The hyperfine ground state of an organic radical with 18 nuclei

A spin 1/2, S₁, has H = Σ A S₁·I (model values, MHz) with 3 × ²H (I = 1, A = 40), 4 × ¹H (I = 1/2, A = 30), 4 × ¹³C (I = 1/2, A = 24), 3 × ¹³C (I = 1/2, A = 12), 2 × ¹H (I = 1/2, A = 8) and 2 × ¹H (I = 1/2, A = −20). Bound the lowest energy E₀.

Bounds are rounded outwards (lower ones down, upper ones up), term by term in the sums for δ. Errors come from the printed bounds.

E₀ is at least the sum of the minima of H's parts, and for spins a ≤ b a dot product lies between −a(b+1) and ab. Nucleus by nucleus, E₀ ≥ −3×40×(1/2)×(1 + 1) − 4×30×(1/2)×(1/2 + 1) − 4×24×(1/2)×(1/2 + 1) − 3×12×(1/2)×(1/2 + 1) − 2×8×(1/2)×(1/2 + 1) − 2×20×(1/2)×(1/2) = −331.

Call the groups' total spins S₂ to S₇. A star of bonds has no sign problem, so by Perron–Frobenius the ground state has each at its largest size, K = 3×1 = 3 for S₂, 4×1/2 = 2 for S₃, 4×1/2 = 2 for S₄, 3×1/2 = 3/2 for S₅, 2×1/2 = 1 for S₆ and 2×1/2 = 1 for S₇. Lieb–Mattis gives its total spin, S = |3 + 2 + 2 + 3/2 + 1 − 1 − 1/2| = 8. The collinear state gives E₀ ≤ −(1/2)×(40×3 + 30×2 + 24×2 + 12×3/2 + 8×1 + 20×1) = −137, and group by group E₀ ≥ −40×(1/2)×(3 + 1) − 30×(1/2)×(2 + 1) − 24×(1/2)×(2 + 1) − 12×(1/2)×(3/2 + 1) − 8×(1/2)×(1 + 1) − 20×(1/2)×1 = −194.

Slice the couplings into nested layers, each with one coupling to a sum of spins S(…):
  10 S₁·S₂ ≥ −10×(1/2)×(3 + 1) = −20
  6 S₁·S(2,3) ≥ −6×(1/2)×(5 + 1) = −18
  12 S₁·S(2,3,4) ≥ −12×(1/2)×(7 + 1) = −48
  4 S₁·S(2,3,4,5) ≥ −4×(1/2)×(17/2 + 1) = −19
  8 S₁·S(2…6) ≥ −8×(1/2)×(19/2 + 1) = −42
  −20 S₁·S₇ ≥ −20×(1/2)×1 = −10
So E₀ ≥ −157.

The negative couplings give at least −10, and the positive ones can be treated better. For spin 1/2 and A > 0 the ground state has every group up and the central spin down, mixed with single flip-flops. Its energy is −ΣAK/2 − δ, where the secular equation reads δ = Σ A²K/(2ΣAK + 2δ − A). Here 2ΣAK = 508 and A²K = 40²×3 = 4800, 30²×2 = 1800, 24²×2 = 1152, 12²×3/2 = 216, 8²×1 = 64. The right side falls with δ, so upper and lower bounds alternate, starting from half the largest A:
  δ ≤ 20 gives δ ≥ 4800/508 + 1800/518 + 1152/524 + 216/536 + 64/540 ≥ 9.44 + 3.47 + 2.19 + 0.4 + 0.11 = 15.61
  δ ≥ 15.61 gives δ ≤ 4800/499.22 + 1800/509.22 + 1152/515.22 + 216/527.22 + 64/531.22 ≤ 9.62 + 3.54 + 2.24 + 0.41 + 0.13 = 15.94
  δ ≤ 15.94 gives δ ≥ 4800/499.88 + 1800/509.88 + 1152/515.88 + 216/527.88 + 64/531.88 ≥ 9.602 + 3.53 + 2.233 + 0.409 + 0.12 = 15.894
  δ ≥ 15.894 gives δ ≤ 4800/499.788 + 1800/509.788 + 1152/515.788 + 216/527.788 + 64/531.788 ≤ 9.605 + 3.531 + 2.234 + 0.41 + 0.121 = 15.901
So E₀ ≥ −10 − (508/4 + 15.901) = −152.901.

From above, couple spins of sizes a and b to c (a ⊗ b → c), step by step. In a coupled state Sᵢ acts as gᵢS(X) (projection theorem), with g = 1 at first. Joining X to Y adds the energy G times the product S(X)·S(Y), where G = Σ A gᵢgⱼ over the bonds between them:
  Align S(1,7) to 3/2: g = 1/3 for spin 1/2 and 2/3 for spin 1, inner bonds −20×0.5 = −10.
  Align S(2,3,4) to 7: g = 2/7 for spin 2 and 3/7 for spin 3.
  Align S(5,6) to 5/2: g = 2/5 for spin 1 and 3/5 for spin 3/2.
  S(1,7) with S(2,3,4), 3/2 ⊗ 7 → 11/2: product (35.75 − 3.75 − 56)/2 = −12, G = 40×(1/3)×(3/7) + 30×(2/7)×(1/3) + 24×(2/7)×(1/3) = 76/7, energy −912/7; g scales by (3.75 − 12)/35.75 = −3/13 and 16/13.
  S(1,2,3,4,7) with S(5,6), 11/2 ⊗ 5/2 → 8: product (72 − 35.75 − 8.75)/2 = 13.75, G = 12×(−1/13)×(3/5) + 8×(−1/13)×(2/5) = −0.8, energy −11.
So E₀ ≤ −10 − 912/7 − 11 = −1059/7, with S = 8.

Diagonalizing 75 states certifies −152.805 ≤ E₀ ≤ −152.804 MHz. Measured from the upper end, and relative to the 15.804 that it gains below the collinear state, the errors are 1128% for nuclei, 261% for groups, 27% for layers, 0.61% for δ and 9.6% for the coupled state. At total Sᶻ = 8, ⟨Sᶻ⟩ ≈ −0.435 for S₁, 2.910 for S₂, 1.956 for S₃, 1.966 for S₄, 1.489 for S₅, 0.996 for S₆ and −0.882 for S₇.